The least central charge that holds a charge −1/16 of mass 112 beside an electron, in a P state

In continuous space, with ħ = 1, take particle 1 of mass 1 and charge −1, particle 2 of mass 112 and charge −1/16, and a fixed centre of charge Z:
H = p₁²/2 + p₂²/224 − Z/r₁ − 0.0625Z/r₂ + 0.0625/r₁₂,
with r₁ and r₂ measured from the centre. The sector with L = 1 and odd parity has a level below the 1s energy of particle 1 and the centre exactly when Z exceeds a critical value Z*. Enclose Z*.

Bounds are rounded outwards (lower ones down, upper ones up), with the final value of Z rounded down. Gaps come from the printed numbers, as does the percentage, which is rounded down.

Scaling. In the Bohr units of particle 1 and the centre, with λ = 1/Z, binding means that M(λ) = p₁²/2 + 0.008929p₂²/2 − 1/r₁ − 0.0625/r₂ + 0.0625λ/r₁₂ + ½ has a negative level. M rises with λ, so one trial function bounds λ* = 1/Z* from below. An upper bound needs a proof that M ≥ 0.

Counting levels. With Π the projector on particle 1's 1s state, Cauchy–Schwarz gives 1/r₁₂ ≥ Π/d(r₂), where d(r) = r + 1/r − (1/r + ½)exp(−2r) is the mean of r₁₂ in that state. Outside Π, M is then at least ½ − ⅛ − 0.21875 = 0.15625. So M has no more negative levels than p²/224 + v in the p wave, with v = (1/16)(λ/d − 1/r). At λ = 1.01, v is −0.085, −0.027, −0.0058, −7.7e-4, −4.3e-5 and 2.4e-5 at r = 0.5, 1, 2, 4, 8 and 16. By Sturm's theorem, the nodes of the zero-energy solution in a step potential below v bound the number of levels:
λ | nodes at r | levels, at most
1 | 1.0, 8.3 | 2
1.005 | 1.0, 11 | 2
1.01 | 1.0 | 1
1.03 | 1.0 | 1
1.49 | none | 0
The projection alone thus gives λ* ≤ 1.49.

Temple's bound for a coupling. M = M(1.01) has at most one negative direction, so any ψ with ⟨M⟩ < 0 gives M ≥ −|Mψ⟩⟨Mψ|/|⟨M⟩|. Cauchy–Schwarz bounds |Mψ⟩⟨Mψ| by K × 0.0625/r₁₂, with K = ⟨Mψ|16r₁₂|Mψ⟩. Hence λ* ≤ 1.01 + K/|⟨M⟩|, while any ψ gives λ* ≥ 1.01 − ⟨M⟩/⟨0.0625/r₁₂⟩. The two sides are optimized separately and evaluated in interval arithmetic, among
ψ = [w₂P(Ω) + w₁P(Ω − 1)] exp(−r₁ − 2r₂) + [w₂P(Ω − 1) + w₁P(Ω − 2)] exp(−0.89r₁ − 3.9r₂),
where wⱼ = xⱼ + iyⱼ, and each P(n) is any polynomial of degree n in r₁, r₂, r₁₂ (absent for n < 0).
Ω | terms | λ* ≥ | λ* ≤ | gap/(λ* − 1) | seconds
0 | 1 | 1.06 | 8.45 | 58 | 0.01
1 | 6 | 1.12 | 1.93 | 6.4 | 0.03
2 | 19 | 1.126 | 1.155 | 0.23 | 0.07
3 | 44 | 1.1266 | 1.1312 | 0.036 | 0.2
4 | 85 | 1.1266 | 1.1282 | 0.013 | 0.6
5 | 146 | 1.12664 | 1.12734 | 0.0055 | 2
6 | 231 | 1.12665 | 1.12699 | 0.0027 | 5
7 | 344 | 1.12665 | 1.12683 | 0.0014 | 10
At Ω = 3, for example, the upper bound's function has ⟨M⟩ ≈ −0.00511 and K ≈ 6.19e-4. Gaps are divided by λ* − 1 ≈ 0.127. The best bounds give 0.88744 ≤ Z* ≤ 0.88759.

What mattered at Ω = 5:
restriction | terms | λ* ≥ | λ* ≤ | gap/(λ* − 1)
no r₁₂ in P | 61 | 1.12 | 2.30 | 9.3
only even powers of r₁₂ | 91 | 1.12 | 1.57 | 3.5
P linear in r₁₂ | 102 | 1.126 | 1.155 | 0.23
without exp(−0.89r₁ − 3.9r₂) | 91 | 1.1265 | 1.1337 | 0.057

What follows. Binding survives a net Coulomb repulsion at long range, down to a central charge at least 11.24% below 1. In the last four rungs the best trial function at its threshold has ⟨r₁₂⟩ = 1.96, 1.96, 1.96 and 1.96 (uncertified), and in the last ⟨1/r₁₂⟩ = 0.700. For Z between Z* and 0.990 the sector has exactly one bound level.